Two-electron density-matrix bounds for H₃SiCHNH with C–N at 1.8 Å, (10e, 9o)

The model geometry is Cs, with these bond lengths in Å: C–N 1.27; Si–C 1.90; N–H1 1.02; C–H2 1.10; Si–H3 1.49; Si–H4, Si–H5 1.49. Angles: N–C–Si 127°, H2–C–Si 118°, H3–Si–C 108°, H4–Si–C 110°, H1–N–C 112°. Dihedrals: H4–Si–C–N −120°, N–C–Si–H3 0°, H1–N–C–Si 0°, H2–C–Si–H3 180°. From there C–N is set to 1.8 Å, the pieces moving rigidly. H is the Coulomb Hamiltonian of 10 electrons in the 9 natural orbitals of a ¹A′ CASSCF/cc-pVDZ solution, with 11 inner orbitals (9 a′, 2 a″) kept full. This finite model is defined by its integrals in double precision, and its lower bounds say nothing about the continuum.

Orbitals (Cs labels; main atomic weights):
1 (a′): on N; N 2s 78%, N 2p 16%
2 (a′): σ(Si–C); C 2p 37%, Si 3p 27%, C 2s 25%
3 (a′): σ(N–H1); N 2p 56%, H1 1s 36%
4 (a′): σ(C–N); N 2p 53%, C 2p 36%
5 (a″): π(C–N); N 2p 53%, C 2p 44%
6 (a″): π*(C–N); C 2p 52%, N 2p 47%
7 (a′): σ*(C–N); N 2p 41%, C 2p 36%
8 (a′): σ*(N–H1); H1 1s 56%, N 2p 29%
9 (a′): σ*(Si–C); Si 3p 35%, C 2p 25%, Si 3s 18%

The determinant Φ with occupations |222220000⟩ lies at −383.9385 hartree. E is H's lowest singlet eigenvalue, in millihartree (mEh) from there, and −E will be called the correlation energy. How closely does each positivity condition bound E, and what does it forbid?

Energy bounds are rounded outwards (lower ones down, upper ones up). The gaps and percentages that follow come from the printed numbers, and are rounded down where marked ≥.

⟨H⟩ is linear in the one- and two-electron density matrices (the moments), so its minimum under conditions that every state obeys is a lower bound, here certified in interval arithmetic. The minimizing moments are called the optimum. With annihilators a, occupations n = a†a and their total N, ⟨B†B⟩ ≥ 0 for any linear combination B of monomials aa (D), a†a† (Q) or a†a (G). For aaa (T1) or a†aa (T2), the three-electron terms cancel in ⟨B†B + BB†⟩ ≥ 0. The moments are spin-invariant, and obey the sum rules ⟨X(N − 10)⟩ = ⟨XS_z⟩ = 0 for X = 1 or a†a. So the 10 electrons form 15 singlet and 30 triplet pairs, and the 8 holes 10 and 18. The 990 distinct moments fill blocks of these sizes.
operators | A′ | A″
D, Q, spin 0 | 31 | 14
D, Q, spin 1 | 22 | 14
G, spin 0 | 53 | 28
G, spin 1 | 53 | 28
T1, spin 1/2 | 140 | 100
T1, spin 3/2 | 42 | 42
T2, spin 1/2 | 427 | 302
T2, spin 3/2 | 182 | 142

H couples Φ by V = 179 mEh to a function with occupations |222202000⟩ that lies Δ = 287 above it, so those two alone reach about Δ/2 − √(V² + Δ²/4) = −86. Full CI (2,744 ¹A′ functions) gives a state Ψ with the leading weights |222220000⟩ 0.808, |222202000⟩ 0.108, |222111100⟩ 0.028, |222020200⟩ 0.017, |220220020⟩ 0.0072, |222002200⟩ 0.0071 and occupations 1.994, 1.979, 1.975, 1.915, 1.727, 0.276, 0.089, 0.026, 0.019. Ψ proves E ≤ −192.282 and is numerically exact, so a lower bound's gap to that is its own slack. Among cheaper upper bounds, CISD (133 functions) gives −170, CISDT (563 functions) gives −171 and CISDTQ (1,429 functions) gives −191.44.

In the ladder, Pauli caps each spin orbital at one electron. An eigenvalue is the least value of a condition's mean square over B with coefficients of norm 1, and the last column has those below −10⁻⁵ of the next two conditions, at each optimum.
conditions | E ≥ | gap | gap over −E | seconds | eigenvalues
D | −9053 | 8860.718 | 4608% | 0.6 | Q −4.0, G −20
D+Pauli | −6297 | 6104.718 | 3175% | 1.0 | Q −1.0, G −8.0
DQ | −2082 | 1889.718 | 983% | 1.1 | G −3.0, T1 −0.50
DG | −241.8 | 49.518 | 26% | 1.2 | Q −0.12, T1 −0.12
DQG | −213.8 | 21.518 | 11% | 1.2 | T1 −0.011, T2 −0.024
DQG+T1 | −202.28 | 9.998 | 5.2% | 2.7 | T2 −0.0083
DQG+T2 | −193.892 | 1.610 | 0.84% | 20 | T1 −0.00006
DQG+T1+T2 | −193.891 | 1.609 | 0.84% | 22 | –

D alone lets orbital 2 [σ(Si–C)] hold 4.39 electrons, and Pauli closes 31% of the D gap.

The D+Pauli optimum violates Q, for example on orbitals 1 [on N] and 3 [σ(N–H1)]. For B = a†₁↑a†₃↓, B†B = (1−n₁↑)(1−n₃↓) = 1 − n₁↑ − n₃↓ + n₁↑n₃↓ has the rounded mean 0.000 in Ψ, but −0.693 in that optimum. In all, Q closes 69% of the D+Pauli gap. Imposing this inequality alone gives E ≥ −6114, or 4.3% of the gain from Q. All of Q on these 2 orbitals gives E ≥ −5895, or 9.5% of that gain.

The DQ optimum violates G, for example on orbitals 5 [π(C–N)] and 6 [π*(C–N)]. For B = a†₅↑a₆↑, B†B = (1−n₅↑)n₆↑ = n₆↑ − n₅↑n₆↑ has the mean 0.131 in Ψ, but −0.999 in that optimum. In all, G closes 99% of the DQ gap. Imposing this inequality alone gives E ≥ −2065, or 0.9% of the gain from G. All of G on these 2 orbitals gives E ≥ −2056, or 1.4% of that gain.

The DG optimum violates Q, for example on orbitals 1 [on N], 5 [π(C–N)] and 6 [π*(C–N)]. Take B₁ = a†₆↑a†₆↓, B₂ = a†₅↑a†₅↓ and B₃ = a†₁↑a†₁↓.
rounded mean of | Ψ | DG
B₁†B₁ = (1−n₆↑)(1−n₆↓) = 1 − n₆↑ − n₆↓ + n₆↑n₆↓ | 0.845 | 0.815
B₂†B₂ = (1−n₅↑)(1−n₅↓) = 1 − n₅↑ − n₅↓ + n₅↑n₅↓ | 0.119 | 0.133
B₃†B₃ = (1−n₁↑)(1−n₁↓) = 1 − n₁↑ − n₁↓ + n₁↑n₁↓ | 0.002 | 0.010
B₁†B₂ = a₆↓a₆↑a†₅↑a†₅↓ = a†₅↑a†₅↓a₆↓a₆↑ | −0.314 | −0.331
B₁†B₃ = a₆↓a₆↑a†₁↑a†₁↓ = a†₁↑a†₁↓a₆↓a₆↑ | −0.024 | −0.111
B₂†B₃ = a₅↓a₅↑a†₁↑a†₁↓ = a†₁↑a†₁↓a₅↓a₅↑ | 0.009 | −0.017
For B = B₁ + 2B₂ + 2B₃, the last column gives ⟨B†B⟩ = 0.815 + 4×0.133 + 4×0.010 − 4×0.331 − 4×0.111 − 8×0.017 = −0.517, against 0.049 in Ψ. In all, Q closes 57% of the DG gap. Imposing this 3×3 block alone gives E ≥ −238.5, or 12% of the gain from Q. All of Q on these 3 orbitals gives E ≥ −234.8, or 25% of that gain.

The DQG optimum violates T1, for example on orbitals 4 [σ(C–N)], 5 [π(C–N)], 6 [π*(C–N)] and 7 [σ*(C–N)]. Take B₁ = a₆↓a₆↑a₄↑ and B₂ = a₇↑a₆↑a₅↓ (braces are anticommutators).
rounded mean of | Ψ | DQG
{B₁†, B₁} = n₄↑n₆↑n₆↓ + (1−n₄↑)(1−n₆↑)(1−n₆↓) = 1 − n₄↑ − n₆↑ − n₆↓ + n₄↑n₆↑ + n₄↑n₆↓ + n₆↑n₆↓ | 0.1315 | 0.1473
{B₂†, B₂} = n₅↓n₆↑n₇↑ + (1−n₅↓)(1−n₆↑)(1−n₇↑) | 0.0046 | 0.0015
{B₁†, B₂} = [n₆↑ + (1−n₆↑)]a†₄↑a†₆↓a₇↑a₅↓ = a†₄↑a†₆↓a₇↑a₅↓ | 0.0174 | 0.0275
In the last column the cross term's size exceeds the Cauchy–Schwarz limit √(0.1473×0.0015) = 0.0149. For B = B₁ − 4B₂, ⟨B†B + BB†⟩ = 0.1473 + 16×0.0015 − 8×0.0275 = −0.0487, against 0.0659 in Ψ. In all, T1 closes 54% of the DQG gap. Imposing this 2×2 block alone gains next to nothing. All of T1 on these 4 orbitals gives E ≥ −213.2, or 5.2% of the gain from T1.

The DQG optimum violates T2, for example on orbitals 4 [σ(C–N)], 5 [π(C–N)], 6 [π*(C–N)] and 7 [σ*(C–N)]. Take B₁ = a†₇↓a₆↓a₆↑ and B₂ = a†₄↓a₆↓a₅↑.
rounded mean of | Ψ | DQG
{B₁†, B₁} = n₆↑n₆↓(1−n₇↓) + (1−n₆↑)(1−n₆↓)n₇↓ = n₇↓ + n₆↑n₆↓ − n₆↑n₇↓ − n₆↓n₇↓ | 0.133 | 0.145
{B₂†, B₂} = (1−n₄↓)n₅↑n₆↓ + n₄↓(1−n₅↑)(1−n₆↓) | 0.005 | −0.001
{B₁†, B₂} = [n₆↓ + (1−n₆↓)]a†₄↓a†₆↑a₇↓a₅↑ = a†₄↓a†₆↑a₇↓a₅↑ | 0.017 | 0.028
The last column's −0.001 for B₂ is already impossible, and the cross term makes it worse. For B = B₁ − 4B₂, ⟨B†B + BB†⟩ = 0.145 − 16×0.001 − 8×0.028 = −0.095, against 0.077 in Ψ. In all, T2 closes 93% of the DQG gap. Imposing this 2×2 block alone gives E ≥ −213.6, or 1.0% of the gain from T2. All of T2 on these 4 orbitals gives E ≥ −212.25, or 7.8% of that gain.

The DQG+T1 optimum violates T2, for example on orbitals 4 [σ(C–N)], 6 [π*(C–N)], 7 [σ*(C–N)] and 8 [σ*(N–H1)]. Take B₁ = a†₆↓a₇↑a₆↑, B₂ = a†₄↓a₇↑a₄↑ and B₃ = a†₈↓a₈↑a₇↑.
rounded mean of | Ψ | DQG+T1
{B₁†, B₁} = n₆↑(1−n₆↓)n₇↑ + (1−n₆↑)n₆↓(1−n₇↑) = n₆↓ − n₆↑n₆↓ + n₆↑n₇↑ − n₆↓n₇↑ | 0.0055 | 0.0072
{B₂†, B₂} = n₄↑(1−n₄↓)n₇↑ + (1−n₄↑)n₄↓(1−n₇↑) | 0.0085 | 0.0066
{B₃†, B₃} = n₇↑n₈↑(1−n₈↓) + (1−n₇↑)(1−n₈↑)n₈↓ | 0.0021 | 0.0008
{B₁†, B₂} = [n₇↑ + (1−n₇↑)]a†₄↓a†₆↑a₆↓a₄↑ = a†₄↓a†₆↑a₆↓a₄↑ | 0.0043 | 0.0061
{B₁†, B₃} = −[n₇↑ + (1−n₇↑)]a†₆↑a†₈↓a₈↑a₆↓ = −a†₆↑a†₈↓a₈↑a₆↓ | 0.0011 | 0.0018
{B₂†, B₃} = −[n₇↑ + (1−n₇↑)]a†₄↑a†₈↓a₈↑a₄↓ = −a†₄↑a†₈↓a₈↑a₄↓ | −0.0004 | −0.0012
For B = B₁ − B₂ − B₃, the last column gives ⟨B†B + BB†⟩ = 0.0072 + 0.0066 + 0.0008 − 2×0.0061 − 2×0.0018 − 2×0.0012 = −0.0036, against 0.0045 in Ψ. In all, T2 closes 84% of the DQG+T1 gap. Imposing this 3×3 block alone gives E ≥ −202.18, or 1.2% of the gain from T2. All of T2 on these 4 orbitals gives E ≥ −202.16, or 1.4% of that gain.

The optima's moments, here and above, are uncertified. In this selection, n with no arrow counts both spins, and S is an orbital's spin.
rounded mean of | Ψ | DQG+T1+T2 | DQG+T1 | DQG | DQ
n₁ | 1.994 | 1.994 | 1.988 | 1.983 | 1.499
n₂ | 1.979 | 1.978 | 1.974 | 1.973 | 1.005
n₃ | 1.975 | 1.974 | 1.970 | 1.967 | 1.466
n₄ | 1.915 | 1.910 | 1.907 | 1.906 | 1.001
n₅ | 1.727 | 1.729 | 1.734 | 1.721 | 1.000
n₆ | 0.276 | 0.274 | 0.279 | 0.293 | 1.000
n₇ | 0.089 | 0.094 | 0.098 | 0.101 | 1.000
n₈ | 0.026 | 0.027 | 0.030 | 0.030 | 1.029
n₉ | 0.019 | 0.020 | 0.021 | 0.025 | 1.000
a†₆↑a†₆↓a₅↓a₅↑ | −0.314 | −0.312 | −0.310 | −0.316 | −0.989
a†₇↑a†₇↓a₄↓a₄↑ | −0.149 | −0.152 | −0.152 | −0.160 | −0.134
a†₈↑a†₈↓a₃↓a₃↑ | −0.094 | −0.095 | −0.098 | −0.105 | 0.008
S₆·S₇ | −0.018 | −0.019 | −0.018 | −0.020 | −0.010
S₄·S₇ | −0.013 | −0.013 | −0.019 | −0.021 | 0.107

So −193.891 ≤ E ≤ −192.282. CISD provably holds at least 170/213.8 ≥ 79.5% of the correlation energy by DQG, and 170/193.891 ≥ 87.6% by DQG+T1+T2.